Weighted clusters for the spin-1/2 XXZ model on the square-octagon lattice with the short diagonals of its octagons, J = (1, 1, 1), Δ = 2

Spins 1/2 sit on the infinite square-octagon lattice with the short diagonals of its octagons. Its 2D cell has four sites (A1 to A4), and A4(1,0) is A4 shifted by (1,0) cells. Each cell's 14 bonds form three symmetry classes:
class 1, J₁ = 1: A1–A2, A1–A4(1,0), A2–A3, A3–A4(1,0) (making squares)
class 2, J₂ = 1: A1–A3(0,−1), A2–A4 (making dimers)
class 3, J₃ = 1: A1–A2(1,0), A1–A2(0,−1), A1–A4, A1–A4(1,−1), A2–A3(−1,0), A2–A3(0,−1), A3–A4, A3–A4(1,1) (short diagonals, making separate nets)
H = Σ J (SˣᵢSˣⱼ + SʸᵢSʸⱼ + Δ SᶻᵢSᶻⱼ) counts each bond once, with Δ = 2 and ħ = 1. Bound the ground-state energy per site, e.

Bounds are rounded outwards (lower ones down, upper ones up). Unless stated otherwise, gaps and percentages come from the printed numbers.

Let t₁, t₂, t₃ be the means of ⟨SˣSˣ + SʸSʸ⟩ over each class and z₁, z₂, z₃ those of ⟨SᶻSᶻ⟩ over each class. Then e = t₁ + 0.5 t₂ + 2t₃ + 2z₁ + z₂ + 4z₃. One bond splits by its total Sᶻ, with levels −1, 0, 0.5. Term by term, e ≥ −(7/2) × 1 = −3.5000.

Any state bounds e from above. These repeat a unit along the given cell vectors, perhaps with commuting or disjoint gates on top, so that interval arithmetic can evaluate them on the infinite lattice.
optimized unit | repeated by | e ≤
four unentangled spins | (1,0) (0,1) | −1.25 + 10⁻⁶
four spins with 14 commuting gates exp(−iθSᶻSᶻ), one a bond, in local axes | (1,0) (0,1) | −1.3332
one 16-site cluster | (2,−2) (1,1) | −1.3045
one 16-site cluster joined by three 4-site gates | (2,0) (1,−2) | −1.3268

For Anderson's cluster bound, spread one cell's total couplings, 4 for t₁, 2 for t₂, 8 for t₃, 8 for z₁, 4 for z₂ and 16 for z₃, over the matching terms in a cluster, to make an operator W. Averaged over its symmetry copies, ⟨W⟩ = 4e in the ground state, so e ≥ λ/4 for its lowest eigenvalue λ. The weights can be tuned, and other terms added with weights that cancel over equivalent places, since neither changes that average. These are six of 50 clusters tried with tuned weights, each the best trade-off of bound and simplicity in its size range, except IV, picked as a weaker contrast:
I, A1 with four of its seven neighbours: A1, A2, A4(1,0), A4, A2(1,0)
II, A1 with six of its seven neighbours: A1, A2, A4(1,0), A4, A2(1,0), A2(0,−1), A4(1,−1)
III, A1 with its seven neighbours: A1, A3(0,−1), A2, A4(1,0), A2(0,−1), A4(1,−1), A4, A2(1,0)
IV, a class-3 square with four of its 16 neighbours: A1, A4, A3(−1,−1), A2(0,−1), A2, A1(−1,0), A3(0,−1), A4(0,−1)
V, a class-2 bond with its eight neighbours and two further sites: A1, A3(0,−1), A2, A2(0,−1), A4(1,0), A4(1,−1), A1(0,1), A3(0,−2), A4, A2(1,0), A4(0,−1), A2(1,−1)
VI, a class-2 bond with its eight neighbours and four further sites: A1, A3(0,−1), A2, A2(0,−1), A4(1,0), A4(1,−1), A3, A1(0,−1), A1(0,1), A3(0,−2), A4, A2(1,0), A4(0,−1), A2(1,−1)

The table has certified lower bounds on e, with the number of free weights in brackets. The gap is from a row's best bound to the best trial state's energy, relative to that energy's magnitude, 1.3332.
cluster | sites | bonds by class | equal weights | tuned weights | added pair terms | added four-site terms | gap | seconds
I | 5 | 2+2+2 | −1.5339 | none free | none free | none free | 15% | <0.1
II | 7 | 2+2+4 | −1.3964 | −1.3964 (2) | −1.3964 (4) | −1.3964 (5) | 4.7% | 0.2
III | 8 | 4+3+6 | −1.4357 | −1.3565 (8) | −1.3560 (10) | −1.3544 (44) | 1.6% | 0.9
IV | 8 | 4+4+8 | −1.5277 | none free | none free | none free | 15% | 0.2
V | 12 | 4+5+12 | −1.4217 | −1.3511 (6) | −1.3450 (14) | not run | 0.89% | 3
VI | 14 | 8+7+16 | −1.4178 | −1.3497 (12) | −1.3443 (24) | not run | 0.83% | 20
On VI, tuned weights close 80% of the gap from −1.4178 and added pair terms 6.4%. The 7 sites of II beat the 8 of IV by 0.1313.

Number the sites of V from 1 to 12. Each row's terms share its weight evenly.
for | terms | equal weight | mean in a ground state of that W | tuned weight
t₁ | 1–3, 1–5, 2–4, 2–6 | 4 | −0.122 | 4
t₂ | 1–2 | 0.4 | 0.032 | 1.18
t₂ | 3–9, 4–11, 5–10, 6–12 | 1.6 | 0.010 | 0.82
t₃ | 1–4, 1–6, 2–3, 2–5 | 8/3 | −0.072 | 4.34
t₃ | 1–9, 1–10, 2–11, 2–12 | 8/3 | −0.090 | 3.51
t₃ | 3–7, 4–8, 5–7, 6–8 | 8/3 | −0.184 | 0.15
z₁ | 1–3, 1–5, 2–4, 2–6 | 8 | −0.212 | 8
z₂ | 1–2 | 0.8 | 0.195 | −5.18
z₂ | 3–9, 4–11, 5–10, 6–12 | 3.2 | 0.214 | 9.18
z₃ | 1–4, 1–6, 2–3, 2–5 | 16/3 | −0.201 | 5.3
z₃ | 1–9, 1–10, 2–11, 2–12 | 16/3 | −0.221 | 10.71
z₃ | 3–7, 4–8, 5–7, 6–8 | 16/3 | −0.225 | −0.01
Equal weights let t₃ be −0.184 on 3–7 but −0.072 on the equivalent 1–4. Tuning gives these two terms the weights 0.038 and 1.1, and both means become −0.078 in a mixture of the tuned W's lowest states. For total Sᶻ = 1, 2, 3, 4, 5, W's lowest levels are −5.3985, −5.4042, −5.4050, −5.4036, 2.6347, and no other sector goes below the least of them. With these rounded weights, interval Cholesky factorization proves W ≥ −5.4050, so e ≥ −1.3513. The table's −1.3511 comes from a separate certificate, with the weights tuned to seven decimals.

That optimum still tells apart operators that the lattice makes equivalent. Added terms equalize the sets (a), (b) and (c) in turn, each the best of up to four tried, using three of the eight further free weights.
set | added terms | mean just before its turn | weight
(a) | Sᶻ₁Sᶻ₈, Sᶻ₂Sᶻ₇ | 0.213 | −2.05
(a) | Sᶻ₉Sᶻ₁₀, Sᶻ₁₁Sᶻ₁₂ | 0.235 | 2.05
(b) | SˣSˣ + SʸSʸ on 3–4, 5–6 | 0.024 | 0.62
(b) | SˣSˣ + SʸSʸ on 9–11, 10–12 | 0.006 | −0.62
(c) | Sᶻ₁Sᶻ₁₁, Sᶻ₁Sᶻ₁₂, Sᶻ₂Sᶻ₉, Sᶻ₂Sᶻ₁₀ | −0.220 | 1.27
(c) | Sᶻ₇Sᶻ₉, Sᶻ₇Sᶻ₁₀, Sᶻ₈Sᶻ₁₁, Sᶻ₈Sᶻ₁₂ | −0.224 | −1.27
The twelve earlier weights are now 4, 0.98, 1.02, 4.91, 3.02, 0.07, 8, −4.26, 8.26, 1.9, 14.78, −0.68. With this rounding, W ≥ −5.3863, so e ≥ −1.3466, a gain of 0.0047. With unrounded weights, the three steps bring 59.4%, 27.3% and 13.3% of the gain. The table's −1.3450 comes from a separate certificate, with all 14 free weights tuned to seven decimals.

The best lower bound is the table's entry for VI with added pair terms, whose certificate isn't printed. So −1.3443 ≤ e ≤ −1.3332, which is 0.0832 to 0.0943 below the unentangled state's −1.25. Diagonalizing 16 sites with periods (2,0) (0,2) gives an uncertified −1.3425.
uncertified mean | optimum of cluster VI | best trial state | difference × coefficient in e
t₁ | −0.0648 | −0.0509 | 0.0139
t₂ | 0.0173 | 0.0111 | −0.0031
t₃ | −0.0706 | −0.0546 | 0.0320
z₁ | −0.2278 | −0.2349 | −0.0142
z₂ | 0.2235 | 0.2325 | 0.0090
z₃ | −0.2287 | −0.2353 | −0.0264
The last column adds up to 0.0112, which differs from cluster VI's gap of 0.0111 owing to rounding.

Retuning cluster V, without added terms, at other values of Δ gives these bounds, beside some of its uncertified means:
Δ | e ≥ | z₁ | z₂ | z₃
0.5 | −0.7877 | −0.05 | 0.01 | −0.05
1 | −0.8724 | −0.10 | 0.07 | −0.11
1.5 | −1.0818 | −0.19 | 0.18 | −0.20
2.5 | −1.6407 | −0.23 | 0.23 | −0.24
3 | −1.9390 | −0.24 | 0.24 | −0.24
4 | −2.5471 | −0.24 | 0.24 | −0.24
Used as a trial state at another Δ, the original ground state has energy e + (z₁ + 0.5 z₂ + 2z₃)(Δ − 2), which can't be below that row's bound. Since e ≤ −1.3332, Δ = 3 gives z₁ + 0.5 z₂ + 2z₃ ≥ (−1.9390 + 1.3332)/1 ≥ −0.606 and Δ = 1.5 gives z₁ + 0.5 z₂ + 2z₃ ≤ (−1.0818 + 1.3332)/(−0.5) ≤ −0.502.